³³P in Elliott's model with Majorana exchange and spin–orbit coupling: Casimir bounds

³³P is modelled as seven protons and ten neutrons in the sd shell, a finite basis of six oscillator orbitals, outside ¹⁶O. In MeV,
H = −0.05 Q·Q − 0.5 M − 0.5 Σl·s,
where Q = Σ √(16π/5) r²Y₂ is Elliott's quadrupole operator within the shell (oscillator length 1), M sums the exchange of positions over all pairs, and Σl·s is the spin–orbit coupling. Bound the ground-state energy E.

Bounds are rounded outwards (lower ones down, upper ones up). Gaps come from the printed numbers.

E is at least the sum of the terms' separate minima, which group theory bounds. Q·Q = 4C − 3L(L + 1) ≤ 4C, with the SU(3) Casimir C = λ² + μ² + λμ + 3λ + 3μ. The orbital symmetry is a Young diagram of 17 boxes, with at most four columns (for the four spin–isospin states), the first two holding at least 10. Its greatest C comes from giving its rows to orbitals (n_z, n_x, n_y) in an extreme order, with λ = Σ(n_z − n_x) and μ = Σ(n_x − n_y). For [4 4 4 3 2],
4·(2,0,0) + 4·(1,1,0) + 4·(0,2,0) + 3·(1,0,1) + 2·(0,1,1) = (15, 14, 5), so (λ, μ) = (1, 9) and C = 121.
Another order gives 4·(2,0,0) + 4·(1,1,0) + 4·(1,0,1) + 3·(0,2,0) + 2·(0,1,1) = (16, 12, 6), so (λ, μ) = (4, 6) and C = 106.
M is fixed by the diagram, as pairs in a row minus pairs in a column: 22 − 29 = −7.
The best eight of the nine diagrams are:
diagram | quanta | (λ, μ) | C | M | −0.2 C − 0.5 M
[4 4 4 3 2] | (15, 14, 5) | (1, 9) | 121 | −7 | −20.7
[4 4 4 3 1 1] | 4·(2,0,0) + 4·(1,1,0) + 4·(0,2,0) + 3·(1,0,1) + (0,1,1) + (0,0,2) = (15, 13, 6) | (2, 7) | 94 | −9 | −14.3
[4 4 3 3 3] | 4·(2,0,0) + 4·(1,1,0) + 3·(1,0,1) + 3·(0,2,0) + 3·(0,1,1) = (15, 13, 6) | (2, 7) | 94 | −10 | −13.8
[4 4 4 2 2 1] | 4·(2,0,0) + 4·(1,1,0) + 4·(0,2,0) + 2·(1,0,1) + 2·(0,1,1) + (0,0,2) = (14, 14, 6) | (0, 8) | 88 | −11 | −12.1
[4 4 3 3 2 1] | 4·(2,0,0) + 4·(1,1,0) + 3·(1,0,1) + 3·(0,2,0) + 2·(0,1,1) + (0,0,2) = (15, 12, 7) | (3, 5) | 73 | −13 | −8.1
[4 4 3 2 2 2] | 4·(2,0,0) + 4·(1,1,0) + 3·(1,0,1) + 2·(0,2,0) + 2·(0,1,1) + 2·(0,0,2) = (15, 10, 9) | (5, 1) | 49 | −16 | −1.8
[4 3 3 3 3 1] | 4·(2,0,0) + 3·(1,1,0) + 3·(1,0,1) + 3·(0,2,0) + 3·(0,1,1) + (0,0,2) = (14, 12, 8) | (2, 4) | 46 | −17 | −0.7
[4 3 3 3 2 2] | 4·(2,0,0) + 3·(1,1,0) + 3·(1,0,1) + 3·(0,2,0) + 2·(0,1,1) + 2·(0,0,2) = (14, 11, 9) | (3, 2) | 34 | −19 | 2.7

Next, l·s is 1 in d5/2, 0 in s1/2 and −3/2 in d3/2. Filling in that order with protons and with neutrons, Σl·s ≤ [6·1 + 1·0] + [6·1 + 2·0 + 2·(−3/2)] = 9. Together, E ≥ −20.7 − 0.5·9 = −25.2 MeV.

The density-matrix conditions DQG (⟨O†O⟩ ≥ 0 for O quadratic in the nucleon operators) and T1, T2 (⟨O†O + OO†⟩ ≥ 0 for cubic O), averaged over isospin with ⟨T²⟩ ≥ 15/4, treat the terms together. The caps Q·Q ≤ 484, M ≤ −7 and Σl·s ≤ 9 can be added to them. Gaps to the best upper bound are shares of the quadrupole energy's cap, 24.2 MeV, and the relaxations' means are uncertified.
method | bound | gap | ⟨Q·Q⟩ | ⟨M⟩ | ⟨Σl·s⟩ | time
separate minima | ≥ −25.20 | 18% | – | – | – | –
DQG | ≥ −27.77 | 29% | 588.89 | −4.11 | 0.76 | 80 ms
DQG, caps | ≥ −22.94 | 9.0% | 484.00 | −7.00 | 4.47 | 80 ms
DQG, T1, T2 | ≥ −23.84 | 13% | 521.60 | −5.14 | 0.64 | 0.7 s
DQG, T1, T2, caps | ≥ −22.05 | 5.4% | 484.00 | −7.00 | 2.68 | 0.8 s
Hartree–Fock | ≤ −18.18 | – | 422.23 | −7.07 | 1.22 | 0.2 s
diagonalization | ≤ −20.75 | – | 473.95 | −7.04 | 1.17 | 1 s

The DQG optimum exceeds Q·Q's cap by 104.89 and M's cap by 2.89. Adding one cap alone raises its bound to −23.50 for Q·Q and −23.83 for M, and the other changes nothing to these digits. With T1 and T2, the optimum exceeds Q·Q's cap by 37.6 and M's cap by 1.86. Bounding only the mean of T² admits states of lower isospin, for which these caps needn't hold. In the best trial state, the terms fall short of their caps by 0.05·(484 − 473.95) ≈ 0.50 MeV (Q·Q), 0.5·(−7 − (−7.04)) ≈ 0.02 MeV (M) and 0.5·(9 − 1.17) ≈ 3.92 MeV (Σl·s). In all, −22.05 ≤ E ≤ −20.75 MeV, with the lower bound from the row for DQG, T1, T2 and caps, whose own certificate isn't printed. Any other diagram raises the separate minima by at least 6.4, and E is at most 4.45 above them, so the ground state has weight at least 1 − 4.45/6.4 ≥ 0.30 in [4 4 4 3 2].